Building the Kantorovich potential of five electrons on 6 sites of a square lattice

A finite lattice model has five electrons, at most two per site. The sites are A (0,0), B (1,0), C (2,0), D (0,1), E (1,1), F (3,1):

  A B C
  D E   F

The Coulomb pair energy 120/r is rounded to w = 120, 85, 60, 54, 40, 38 at squared distances r² = 1, 2, 4, 5, 9, 10. A pair on one site has w = 240. The mean occupations are ρ = A 0.7, B 1.9, C 0.8, D 0.5, E 0.8, F 0.3. A plan is a mixture of configurations (lists of occupied sites) with these means, and V is the least mean repulsion of any plan. No quantum state with these occupations has less.

The pair energies are
    A   B   C   D   E   F
A 240 120  60 120  85  38
B     240 120  85 120  54
C         240  54  85  85
D             240 120  40
E                 240  60
F                     240

Given any potential u on the sites, call a configuration's repulsion minus its sum of u its net energy. If c is the lowest of the 126 net energies, averaging gives V ≥ c + Σ u_i ρ_i. Start from the Hartree potential Σ_j w_ij ρ_j, rounded: u = A 583, B 791, C 583, D 517, E 626, F 337. The lowest is ABBCE, with c = 1190 − 583 − 791 − 791 − 583 − 626 = −2184, so V ≥ −2184 + 3237.8 = 1053.8.

If every lowest configuration has at most k electrons in a set S, but ρ(S) > k, raising u on S by δ gains δ(ρ(S) − k), until a fuller configuration ties. Each step scans many sets for an S with a large gain. It lists the configurations that are lowest, then one that ties with them soonest and its present net energy.
1. S = ADF has ρ = 1.5 but gets 1 from ABBCE. ABBCD has 2 there, at 1124 − 583 − 791 − 791 − 583 − 517 = −2141, so δ = 43. Now u = (626, 791, 583, 560, 626, 380), c = −2227, V ≥ 1075.3.
2. S = BDEF has ρ = 3.5 but gets 3 from ABBCD, ABBCE. ABBEF has 4 there, at 1011 − 626 − 791 − 791 − 626 − 380 = −2203, so δ = 24. Now u = (626, 815, 583, 584, 650, 404), c = −2299, V ≥ 1087.3.
3. S = CF has ρ = 1.1 but gets 1 from ABBCD, ABBCE, ABBEF. BBCDF has 2 there, at 937 − 815 − 815 − 583 − 584 − 404 = −2264, so δ = 35. Now u = (626, 815, 618, 584, 650, 439), c = −2334, V ≥ 1090.8.
4. S = ACDEF has ρ = 3.1 but gets 3 from ABBCD, ABBCE, ABBEF, BBCDF. ABCDE has 4 there, at 969 − 626 − 815 − 618 − 584 − 650 = −2324, so δ = 10. Now u = (636, 815, 628, 594, 660, 449), c = −2364, V ≥ 1091.8.
5. S = BDE has ρ = 3.2 but gets 3 from ABBCD, ABBCE, ABBEF, ABCDE, BBCDF. BBCDE has 4 there, at 1149 − 815 − 815 − 628 − 594 − 660 = −2363, so δ = 1. Now u = (636, 816, 628, 595, 661, 449), c = −2367, V ≥ 1092.

The lowest configurations can now be mixed into ρ, and such a plan attains the bound:
probability | configuration | repulsion | sum of u
0.3 | ABBCE | 120 + 120 + 60 + 85 + 240 + 120 + 120 + 120 + 120 + 85 = 1190 | 3557
0.2 | ABBEF | 120 + 120 + 85 + 38 + 240 + 120 + 54 + 120 + 54 + 60 = 1011 | 3378
0.2 | BBCDE | 240 + 120 + 85 + 120 + 120 + 85 + 120 + 54 + 85 + 120 = 1149 | 3516
0.1 | ABBCD | 120 + 120 + 60 + 120 + 240 + 120 + 85 + 120 + 85 + 54 = 1124 | 3491
0.1 | ABCDE | 120 + 60 + 120 + 85 + 120 + 85 + 120 + 54 + 85 + 120 = 969 | 3336
0.1 | BBCDF | 240 + 120 + 85 + 54 + 120 + 85 + 54 + 54 + 85 + 40 = 937 | 3304
Hence V = 0.3·1190 + 0.2·1011 + 0.2·1149 + 0.1·1124 + 0.1·969 + 0.1·937 = 1092, which is 526.31 below the mean field, ½Σ_ij w_ij ρ_i ρ_j = 1618.31. Relative to that 526.31, the gap was 7.3% initially, 3.2% after step 1, 0.23% after step 3 and 0.038% after step 4.